Dicke model of 4 + 4 qubits with a direct dipole coupling

Qubits with Pauli matrices X, Y, Z form groups of N = 4 and 4, and Σₛ sums over group s. They couple to an untruncated mode through q = a + a† and yₛ = ΣₛXᵢ/√Nₛ. In units of a's quantum,
H = a†a + 0.25Σ₁Zᵢ + 0.5Σ₂Zᵢ + 0.2qy₁ + 0.25qy₂ + 0.25y₁y₂.
Enclose the ground energy E over all spin sectors, and ⟨q²⟩.

Bounds and percentage ranges are rounded outwards (lower ends down, upper ends up), and product states' energies are rounded up. Gaps and percentage errors come from the printed numbers.

With |A|² = A†A, a†a = |a − a†|²/4 + q²/4 − 1/2, so the commuting coordinates x = (q, y₁, y₂) have the potential xᵀKx/4, with K = [1, 0.4, 0.5; 0.4, 0, 0.5; 0.5, 0.5, 0]. The qubits' splittings are Δ = 0.5, 1. If each group were an oscillator (Holstein–Primakoff), the squared frequencies would be the eigenvalues of diag(1, 0.5, 1)(K + diag(0, 0.5, 1)), so z³ − 2.25z² + 1.045z − 0.0825 = 0 and z ≈ 0.0992, 0.505, 1.65. The unrounded roots estimate E as (Σ√z − 2.5)/2 − 3 ≈ −3.0957. A product state with ⟨X⟩ = 0, 0, and each mode in its best Gaussian state, gives E ≤ −3.0000. Ritz's method on 775 permutation-symmetric states about it gives E ≤ −3.0886, a gain of C ≈ 0.0886.

From below, subtract |A|²/4 for one operator A on each mode and each qubit, as if the ground state were a Gaussian in x.
For a: A = (a − a†) + 0.958q + 0.235y₁ + 0.245y₂. Its commutator leaves (0.958 − 1)/2 = −0.021.
For a qubit of group 1: A = −icY + 0.745(X − y₁/√4) + (0.16q + 0.632y₁ + 0.22y₂)/√4. Its own X has the weight 0.745 + (0.632 − 0.745)/4 = 0.71675, so c = 0.5/0.71675 ≈ 0.69759 makes the commutator supply 0.25Z. In the sum over the group, Σ(X − y/√N)² = N − y² and its cross terms cancel, so the group costs 4(c² + 0.745²)/4 ≤ 1.0417.
For a qubit of group 2: A = −icY + 1.025(X − y₂/√4) + (0.237q + 0.313y₁ + 0.97y₂)/√4. Its own X has the weight 1.025 + (0.97 − 1.025)/4 = 1.01125, so c = 1/1.01125 ≈ 0.988875, and the cost is 4(c² + 1.025²)/4 ≤ 2.0285.
Let W's rows be the linear forms in x that end each A. What is left of K is
K + diag(0, 0.745², 1.025²) − WᵀW = [0.000467, −0.000431, 0.0002; −0.000431, 0.002407, −0.000225; 0.0002, −0.000225, 0.0013].
That is positive semidefinite, with the nonzero pivots 4.7e-4, 0.0020, 0.0012, so E ≥ −0.021 − 1.0417 − 2.0285 = −3.0912.

With more digits, and with parts of W left out:
restriction | lower bound | gap/C | time
no x in the mode's A (adiabatic) | −3.547 | 5.2 | 10 ms
W diagonal | −3.410 | 3.6 | 10 ms
no q in the qubits' A | −3.131 | 0.48 | 10 ms
no y in the mode's A | −3.136 | 0.53 | 10 ms
no restriction | −3.0899 | 0.015 | 10 ms
The oscillator estimate is too low by 6.5% to 8.1% of C.

Re-optimized squares give H + 0.05q² ≥ −3.0359 and H − 0.05q² ≥ −3.1521. Subtracting E ≤ −3.0886 and dividing shows 1.054 ≤ ⟨q²⟩ ≤ 1.27 in the ground state, where a's vacuum has 1.

With one thing changed, and C taken afresh in each row:
change | product state's ⟨X⟩ | its energy | oscillator estimate | E | gap/C
mode–qubit couplings × 0.25 | 0, 0 | −3.00000 | −3.05304 | [−3.04936, −3.04857] | 0.016
× 0.5 | 0, 0 | −3.00000 | −3.06082 | [−3.05681, −3.05595] | 0.015
× 0.75 | 0, 0 | −3.00000 | −3.07454 | [−3.06988, −3.06889] | 0.014
× 1.5 | 0, 0 | −3.0000 | −3.1790 | [−3.1641, −3.1610] | 0.019
× 2 | 0.826, 0.68 | −3.266 | unstable | [−3.490, −3.417] | 0.48
each N × 4 | 0, 0 | −12.00000 | −12.09569 | [−12.09398, −12.09345] | 0.0057
each N × 20 | 0, 0 | −60.00000 | −60.09569 | [−60.09533, −60.09520] | 0.0014